Making a bootstrap see the offset charge of a Cooper-pair box with Josephson energy −0.5 cos φ + 0.25 cos 2φ

An island has H = 4(n − g)² + V in units of e²/2C, with V = −0.5 cos φ + 0.25 cos 2φ and offset charge g = 0.1. The phase has period 2π, and n = −i d/dφ counts Cooper pairs, with no cut-off. Bound the ground energy E₀.

Bounds, including those on the charging energy, ε and the shift, are rounded outwards (lower ones down, upper ones up). Gaps and percentages come from the printed numbers.

The charging energy is 4n² − 0.8n + 0.04. With u = exp(iφ), n − g has the same commutators as n, so squares alone can't prove more than the ground energy at g = 0. But charges are integers, which makes P = n(n − 1) nonnegative.

Subtracting
  0.6n(n − 1)
leaves the charging energy 3.4n² − 0.2n + 0.04, which is at least 0.037 for all real n. Its offset can only raise the energy, so E₀ ≥ 0.037 + min ε, where ε is the local energy of any exp F under 3.4n² + V. Take
  F = 0.14 cos φ − 0.02 cos 2φ
  ∂F = −0.14 sin φ + 0.04 sin 2φ
  ε = −0.03604 − 0.00496 cos φ + 0.01132 cos 2φ − 0.01904 cos 3φ + 0.00272 cos 4φ
A sum of squares proves ε ≥ −0.061, so E₀ ≥ −0.024. On the charge states −1, 0, 1, 2,
  H = [4.84, −0.25, 0.125, 0; −0.25, 0.04, −0.25, 0.125; 0.125, −0.25, 3.24, −0.25; 0, 0.125, −0.25, 14.44],
and the vector (0.05, 1, 0.07, −0.01) gives E₀ ≤ 0.00809.

Level L imposes ⟨O†O⟩ ≥ 0 on products of up to L of V's exponentials, or up to L − 1 and one charge, and ⟨O†PO⟩ ≥ 0 on products of up to L − 1. The duals are checked exactly. The gap is the distance to the best upper bound, relative to the shift E₀(g) − E₀(0) ≈ 0.0388.

L | free moments | lower bound without P | with P | gap | seconds
1 | 8 | −0.047 | −0.017 | 0.62 | 0.02
2 | 20 | −0.0315911 | 0.0071882 | 2.3×10⁻⁴ | 0.03
3 | 32 | −0.031587387 | 0.007197265 | 5.2×10⁻⁸ | 0.07

A trial state with |n| ≤ 30 gives E₀ ≤ 0.007197267. At g = 0, the last bound without P and a similar trial state put E₀(0) in [−0.031587387, −0.031587386], so the shift lies in [0.038784651, 0.038784654].

kept at level 2 (selected cases) | lower bound | part of the full gain
no P | −0.03160 | 0%
only ⟨P⟩ ≥ 0 | 0.00145 | 85.2%
everything | 0.00718 | 100%

The last optimum without P has ⟨n⟩ = g and ⟨n(n − 1)⟩ = −0.083, which no integer charge allows.

As the offset varies:

g | E₀, from level 2 and a trial state
0.2 | [0.122881, 0.122897]
0.3 | [0.312400, 0.312427]
0.4 | [0.561456, 0.561541]
0.5 | [0.747490, 0.747501]